Two-dimensional C₂¹¹⁺ at a bond length of 0.8, odd in x and z: a lower bound from the local energy, built term by term

An electron moves in the xz plane around two fixed nuclei on the z axis: A, of charge 6, at z = −0.4, and B, of charge 6, at z = 0.4. Its distances are a from A and b from B. E is the lowest level that is odd in x and z. In atomic units, without the constant Coulomb energy between A and B,
  H = −∇²/2 + V, with V = −6/a − 6/b.
A large variational calculation gives E ≈ −12.9484 (computed), and the continuum for this symmetry starts at 0. The task is to prove a lower bound without a basis set.

The configurations are |a − b| ≤ 0.8 ≤ a + b. Let c = (a² + b² − 0.64)/(2ab), the cosine of the angle between the directions to A and B. Also z = (a² − b²)/1.6. The lowest state is unique and has no nodes beyond those that its symmetry forces, so it is χ times a function of a and b that is symmetric in a and b, where χ = xz. As ∇²χ = 0, ∇²(χf) = χΔf, where Δf = ∇²f + 2∇χ·∇f/χ. Then
  |∇a|² = 1, |∇b|² = 1, ∇a·∇b = c, Δa = 4/(5az) + 5/a, Δb = 5/b − 4/(5bz).

The local energy of φ = χ exp(−S) is
  W = Hφ/φ = V + ΔS/2 − |∇S|²/2.
For any state ψ of this form, integration by parts gives ⟨ψ|H − W|ψ⟩ = ∫|∇ψ − ψ∇φ/φ|²/2 ≥ 0, so E ≥ inf W (Barta's inequality). Here S must be finite inside the region. It may have cusps, but no kink across a line, which would add a delta function to W. W is concave in the coefficients of S, so optimizing them is a convex problem with one constraint for each configuration, and only a few constraints are active. Adding a multiple of f to S changes W at the rate Δf/2 − ∇S·∇f. It can raise the best bound by at most its coefficient times the sum of these rates, weighted by the active constraints' Lagrange multipliers. Limits are for ε → 0⁺. Where W diverges, the constraint is that its leading coefficient is not negative, and the rates are those of that coefficient. The rates use the printed coefficients. Multipliers and optimized values are only computed. The multipliers add up to 1, apart from those where W diverges, and negligible ones are left out. “Proved” means that W ≥ the bound, with its denominators cleared, was verified rigorously for all configurations by Bernstein subdivision. Proved bounds are rounded down, and the gaps and their percentages come from the bounds and E as printed.

Start with S = α(a + b), for which
  W = 2α/(5az) − 2α/(5bz) + (5α − 12)/(2a) + (5α − 12)/(2b) − α² − α²c.
With α = 4, E ≥ −32 is proved, which leaves a gap of 19 to the computed E.
At the optimum, the active constraints are:
  (1) a = 1/ε + 0.8, b = 1/ε (far away, on the axis, on the side of B): W → −2α², multiplier 1
  (2) a = 0.8 + ε, b = ε (at B): εW → 3α/2 − 6, multiplier 11

Each new term comes from a scan of simple ones, with constants sized from the variational wave function. Every candidate in turn is added, with all the coefficients roughly optimized, and one is picked by how much of the gap it closes, with a penalty for a long Δf. The other candidates shown are sampled afterwards, favouring those that gain, but leaving out any that beat it or nearly tie. Pairs of the candidates shown are tried too, though some may be skipped. A pair is kept only if it looks clearly better than those tried that include the term picked and have no tiny coefficient. The search also tries dropping a term that it added earlier, or changing any constant in it. These tries are reported only when they are adopted.

Round 1. About 35 candidates are tried for a term βf, including these:
  f = a/(2 + a) + b/(2 + b), Δf = 4/(5az(2 + a)) + 5/(a(2 + a)) − 4/(5z(2 + a)²) − 7/(2 + a)² + 2a/(2 + a)³ − 4/(5bz(2 + b)) + 5/(b(2 + b)) + 4/(5z(2 + b)²) − 7/(2 + b)² + 2b/(2 + b)³.
  f = a² + b², Δf = 24. It makes ε²W → −8β² at a = 1/ε + 0.8, b = 1/ε, so β = 0.
  f = (a − b)⁴, Δf = 32(2 − 5a² + 10ab − 5b²)(a − b)²/(5ab).
  f = 1/(a + b), Δf = −3/(ab(a + b)).
With all the coefficients optimized again:
  f | rates at (1), (2) | weighted sum | best β | bound
  a/(2 + a) + b/(2 + b) | 0, 0.75 | 8.3 | 11 | −14.4
  (a − b)⁴ | 0, −3.1 | −34 | −0.67 | −19.2
  1/(a + b) | 0, −2.3 | −25 | −0.70 | −19.6
Keep a/(2 + a) + b/(2 + b), so that S = α(a + b) + β(a/(2 + a) + b/(2 + b)).
With β = 10 and α = −0.2, E ≥ −14.43 is proved, which leaves a gap of 1.5.
At the optimum, the active constraints are:
  (1) a = 1.085, b = 0.285 (on the axis, on the side of B): multiplier 0.84
  (2) a = 0.4, b = 0.4 (between A and B, in the midplane): W = 7.5α + 125β/72 − 30, multiplier 0.16

Round 2. About 35 candidates are tried for a term γf, including these:
  f = (a − b)², Δf = 8a/(5bz) − 8b/(5az) + 24 − 10a/b − 10b/a − 4c.
  f = a²/(0.5 + a) + b²/(0.5 + b), Δf = 8/(5z(0.5 + a)) + 12/(0.5 + a) − 4a/(5z(0.5 + a)²) − 9a/(0.5 + a)² + 2a²/(0.5 + a)³ − 8/(5z(0.5 + b)) + 12/(0.5 + b) + 4b/(5z(0.5 + b)²) − 9b/(0.5 + b)² + 2b²/(0.5 + b)³.
  f = ln(0.2 + a²) + ln(0.2 + b²), Δf = 8/(5z(0.2 + a²)) + 12/(0.2 + a²) − 4a²/(0.2 + a²)² − 8/(5z(0.2 + b²)) + 12/(0.2 + b²) − 4b²/(0.2 + b²)².
  f = ab/(5 + a + b).
With all the coefficients optimized again:
  f | rates at (1), (2) | weighted sum | best γ | bound
  (a − b)² | −6.2, 12 | −3.3 | −0.30 | −13.64
  a²/(0.5 + a) + b²/(0.5 + b) | −1.13, 7.24 | 0.21 | 1.7 | −14.06
  ln(0.2 + a²) + ln(0.2 + b²) | −0.84, 19 | 2.3 | 0.27 | −13.93
  ab/(5 + a + b) | 0.19, −0.036 | 0.15 | 3.7 | −13.95
Keep (a − b)², so that S = α(a + b) + β(a/(2 + a) + b/(2 + b)) + γ(a − b)².
With γ = −0.3, β = 4 and α = 1.74, E ≥ −13.67 is proved, which leaves a gap of 0.72.
At the optimum, the active constraints are:
  (1) a = 1.2, b = 0.4 (on the axis, on the side of B): multiplier 0.71
  (2) a = 0.585, b = 0.215 (between A and B, on the side of B): multiplier 0.29

Round 3. Try other constants in the term a/(2 + a) + b/(2 + b), written as a/(k + a) + b/(k + b):
  k = 0.3: −14.23
  k = 1: −13.83
  k = 5: −13.45
Keep k = 5, so that S = α(a + b) + β(a/(5 + a) + b/(5 + b)) + γ(a − b)².
With γ = −0.3, β = 18 and α = 0.07, E ≥ −13.46 is proved, which leaves a gap of 0.51.
At the optimum, the active constraints are:
  (1) a = 1.135, b = 0.391 (on the side of B): multiplier 0.77
  (2) a = 0.595, b = 0.205 (between A and B, on the side of B): multiplier 0.23

Round 4. About 30 candidates are tried for a term δf, including these:
  f = b/(2 + a) + a/(2 + b), Δf = −4/(5bz(2 + a)) + 5/(b(2 + a)) − 4b/(5az(2 + a)²) − 5b/(a(2 + a)²) − 2c/(2 + a)² + 2b/(2 + a)³ + 4/(5az(2 + b)) + 5/(a(2 + b)) + 4a/(5bz(2 + b)²) − 5a/(b(2 + b)²) − 2c/(2 + b)² + 2a/(2 + b)³.
  f = 1/(a + b).
  f = ln(0.5 + a² + b²), Δf = 16(91 + 100a² + 100b²)/(25(1 + 2a² + 2b²)²).
  f = ln(0.5 + a + b), Δf = 4/(5az(0.5 + a + b)) − 4/(5bz(0.5 + a + b)) + 5/(a(0.5 + a + b)) + 5/(b(0.5 + a + b)) − 2(1 + c)/(0.5 + a + b)².
  f = ab, Δf = −4a/(5bz) + 4b/(5az) + 5a/b + 5b/a + 2c. It makes ε²W → −2δ² at a = 1/ε + 0.8, b = 1/ε, so δ = 0.
With all the coefficients optimized again:
  f | rates at (1), (2) | weighted sum | best δ | bound
  b/(2 + a) + a/(2 + b) | −1.2, 4.4 | 0.088 | 2.1 | −13.32
  1/(a + b) | 2.4, −15 | −1.6 | −0.30 | −13.02
  ln(0.5 + a² + b²) | −3.4, 14 | 0.60 | 0.10 | −13.42
  ln(0.5 + a + b) | −2.0, 7.6 | 0.21 | 1.7 | −13.12
Keep 1/(a + b), so that S = α(a + b) + β(a/(5 + a) + b/(5 + b)) + γ(a − b)² + δ/(a + b).
With δ = −0.3, γ = −0.49, β = 3 and α = 2.214, E ≥ −13.019 is proved, which leaves a gap of 0.071.
At the optimum, the active constraints are:
  (1) a = 1.18, b = 0.54 (on the side of B): multiplier 0.55
  (2) a = 0.792, b = 0.21 (on the side of B): multiplier 0.45

Round 5. About 30 candidates are tried for a term ηf, including these:
  f = ab/(5 + a + b).
  f = (a − b)⁴.
  f = a² + b². It makes ε²W → −8η² at a = 1/ε + 0.8, b = 1/ε, so η = 0.
  f = ln(1 + ab), Δf = −2(3 + 2ab)(8 − 25a² − 25b²)/(25ab(1 + ab)²).
  f = ab/(a + b), Δf = −(32 − 125a² + 125ab − 125b²)/(25ab(a + b)).
  f = (a − b)⁶, Δf = 24(a − b)⁵/(5az) + 24(a − b)⁵/(5bz) + 30(a − b)⁵/a − 30(a − b)⁵/b + 60(1 − c)(a − b)⁴.
  f = ab/(1 + a + b).
With all the coefficients optimized again:
  f | rates at (1), (2) | weighted sum | best η | bound
  ab/(5 + a + b) | −0.346, 0.401 | −0.0099 | −1.2 | −13.013
  (a − b)⁴ | 0.16, 2.9 | 1.4 | 0.034 | −12.983
  ln(1 + ab) | −1.90, 2.06 | −0.12 | −0.32 | −13.001
  ab/(a + b) | −1.1, 1.2 | −0.065 | −0.075 | −13.015
  (a − b)⁶ | 0.46, 2.7 | 1.5 | 0.016 | −12.996
  ab/(1 + a + b) | −0.81, 0.93 | −0.027 | −0.25 | −13.014
Keep (a − b)⁴, so that S = α(a + b) + β(a/(5 + a) + b/(5 + b)) + γ(a − b)² + δ/(a + b) + η(a − b)⁴.
With η = 0.034, δ = −0.32, γ = −0.527, β = 2.2 and α = 2.321, E ≥ −12.985 is proved, which leaves a gap of 0.037.

In all, S = 2.321(a + b) + 2.2(a/(5 + a) + b/(5 + b)) − 0.527(a − b)² − 0.32/(a + b) + 0.034(a − b)⁴
gives E ≥ −12.985. The gap is 0.19% of the first one, and 0.28% of the binding energy. Optimized, all the terms give −12.983, and leaving out one that was added earlier would give:
  without a/(5 + a) + b/(5 + b): −13.17
  without (a − b)²: −13.78
  without 1/(a + b): −13.45